The order of the low levels of BeH₃⁵⁺ (T shape, R = 1.25 bohr)

Two electrons move in the continuum around fixed nuclei: H(2), H(3) and Be are each a distance R from H(1), with H(2) and H(3) opposite and Be at right angles to them, where R = 1.25. In atomic units Ĥ = h₁ + h₂ + 1/r₁₂, with h = −∇²/2 − 1/r_H(1) − 1/r_H(2) − 1/r_H(3) − 4/r_Be. Energies omit the nuclear repulsion, 2·1/1.25 + 4/1.25 + 2·4/1.768 + 1/2.5 ≈ 9.725. The point group is C2v, with H(1) at (0, 0, −0.71), H(2) at (0, 1.25, −0.71), H(3) at (0, −1.25, −0.71) and Be at (0, 0, 0.54). Levels are numbered 1¹A₁, 2¹A₁, … in each sector. How much of their order can be proved?

Bounds are rounded outwards (lower ones down, upper ones up). Gaps come from the printed numbers.

The states of h below −1.9 are counted by the eigenvalues above 1 of its Birman–Schwinger kernel. Expanding that in 1540 Sturmians, with a bound on the rest, shows that eigenvalue number 14 is at most 0.973, so there are only 13: 6×a₁ + 3×b₂ + 3×b₁ + a₂. Gaussian orbitals |i⟩ approximate those, and 4×a₁ + 2×b₂ + 2×b₁ more allow for correlation. Bounds on their residuals prove h ≥ Σ eᵢ|i⟩⟨i| − 1.9(1 − P), where P projects on all 21. These are the main ones used below, with their radius about the centre of charge, their mean inverse distance from each kind of centre (which shows where they sit) and their e:

orbital | √⟨r²⟩ | ⟨1/r_H(1)⟩ | ⟨1/r_H(2)⟩ | ⟨1/r_Be⟩ | e
1a₁ | 0.674 | 0.82 | 0.57 | 3.99 | −9.945
2a₁ | 1.05 | 1.52 | 0.81 | 1.02 | −4.811
1b₂ | 1.30 | 0.79 | 0.79 | 0.95 | −4.038
1b₁ | 1.26 | 0.75 | 0.56 | 1.06 | −3.747
3a₁ | 1.6 | 0.57 | 0.49 | 1.05 | −3.397
2b₂ | 1.7 | 0.68 | 0.79 | 0.78 | −2.859
4a₁ | 1.7 | 0.85 | 0.66 | 0.81 | −2.743
5a₁ | 1.9 | 0.80 | 0.74 | 0.65 | −2.615

Without repulsion a configuration has its bare energy, the sum of its e. A state with an electron outside P is only known to lie above −9.945 − 1.9 = −11.845, a ceiling on every bound from these orbitals. Bazley's projection restores part of the repulsion: by Cauchy–Schwarz, 1/r₁₂ is at least the operator that is (Q r₁₂ Q)⁻¹ on a set Q of configurations and 0 elsewhere, so that replacement lowers every level. Here Q holds all 441 products, and the true Ĥ in the same space gives upper bounds (12 s). Each gap is relative to the level's distance below the one-electron ion at −9.943.

level | leading configuration (uncertified) | its bare energy | lower | upper | gap
1¹A₁ | (1a₁)² 98% | −9.945 − 9.945 = −19.890 | −17.779 | −17.538 | 3.2%
1³A₁ | 1a₁ 2a₁ 98% | −9.945 − 4.811 = −14.756 | −13.947 | −13.930 | 0.43%
2¹A₁ | 1a₁ 2a₁ 96% | −9.945 − 4.811 = −14.756 | −13.849 | −13.797 | 1.3%
1³B₂ | 1a₁ 1b₂ 96% | −9.945 − 4.038 = −13.983 | −13.189 | −13.168 | 0.65%
1¹B₂ | 1a₁ 1b₂ 93% | −9.945 − 4.038 = −13.983 | −13.144 | −13.109 | 1.1%
1³B₁ | 1a₁ 1b₁ 96% | −9.945 − 3.747 = −13.692 | −12.815 | −12.789 | 0.91%
1¹B₁ | 1a₁ 1b₁ 93% | −9.945 − 3.747 = −13.692 | −12.745 | −12.696 | 1.8%
2³A₁ | 1a₁ 3a₁ 97% | −9.945 − 3.397 = −13.342 | −12.557 | −12.513 | 1.7%
3¹A₁ | 1a₁ 3a₁ 91% | −9.945 − 3.397 = −13.342 | −12.486 | −12.394 | 3.8%
2³B₂ | 1a₁ 2b₂ 96% | −9.945 − 2.859 = −12.804 | −12.123 | −12.068 | 2.6%
2¹B₂ | 1a₁ 2b₂ 91% | −9.945 − 2.859 = −12.804 | −12.080 | −11.996 | 4.1%
3³A₁ | 1a₁ 4a₁ 85% | −9.945 − 2.743 = −12.688 | −12.062 | −12.011 | 2.5%
4¹A₁ | 1a₁ 5a₁ 75% | −9.945 − 2.615 = −12.560 | −11.999 | −11.902 | 5.0%
4³A₁ | 1a₁ 5a₁ 86% | −9.945 − 2.615 = −12.560 | −11.983 | −11.934 | 2.5%
5¹A₁ | 1a₁ 4a₁ 78% | −9.945 − 2.743 = −12.688 | −11.969 | −11.885 | 4.3%

The same calculation puts every other level at −11.845 or above, so exactly 8·1 + 7·3 = 29 states lie lower, counting each level's spin and spatial degeneracy. The proved order is 1¹A₁ < 1³A₁ < 2¹A₁ < 1³B₂ < 1¹B₂ < 1³B₁ < 1¹B₁ < 2³A₁ < 3¹A₁ < {2³B₂, 2¹B₂, 3³A₁, 4¹A₁, 4³A₁, 5¹A₁}, with chains of overlapping enclosures in braces. Within braces, 2³B₂ lies below 3³A₁; 2¹B₂ lies below 4³A₁ and 5¹A₁; 3³A₁ lies below 4¹A₁, 4³A₁ and 5¹A₁.

Separate Temple–Lehmann bounds with correlated Gaussians narrow 1¹A₁ to [−17.5540638, −17.5540371], 1³A₁ to [−13.933101, −13.932943] and 1³B₂ to [−13.171749, −13.171544].

Where one configuration makes up at least half of both a triplet and a singlet of the same symmetry, the best of these enclosures test Hund's rule. The means are those of the pure configuration in each spin:

configuration | levels | ⟨r₁₂⟩ | ⟨1/r₁₂⟩ | singlet − triplet | lower level
1a₁ 2a₁ | 1³A₁, 2¹A₁ | 1.35, 1.30 | 0.857, 1.02 | [0.083943, 0.136101] | triplet
1a₁ 1b₂ | 1³B₂, 1¹B₂ | 1.37, 1.31 | 0.870, 0.985 | [0.027544, 0.062749] | triplet
1a₁ 1b₁ | 1³B₁, 1¹B₁ | 1.25, 1.18 | 0.955, 1.11 | [0.044, 0.119] | triplet
1a₁ 3a₁ | 2³A₁, 3¹A₁ | 1.40, 1.35 | 0.857, 1.03 | [0.027, 0.163] | triplet
1a₁ 2b₂ | 2³B₂, 2¹B₂ | 1.73, 1.70 | 0.723, 0.801 | [−0.012, 0.127] | undecided
1a₁ 4a₁ | 3³A₁, 5¹A₁ | 1.87, 1.84 | 0.692, 0.805 | [0.042, 0.177] | triplet
1a₁ 5a₁ | 4³A₁, 4¹A₁ | 1.89, 1.89 | 0.612, 0.639 | [−0.065, 0.081] | undecided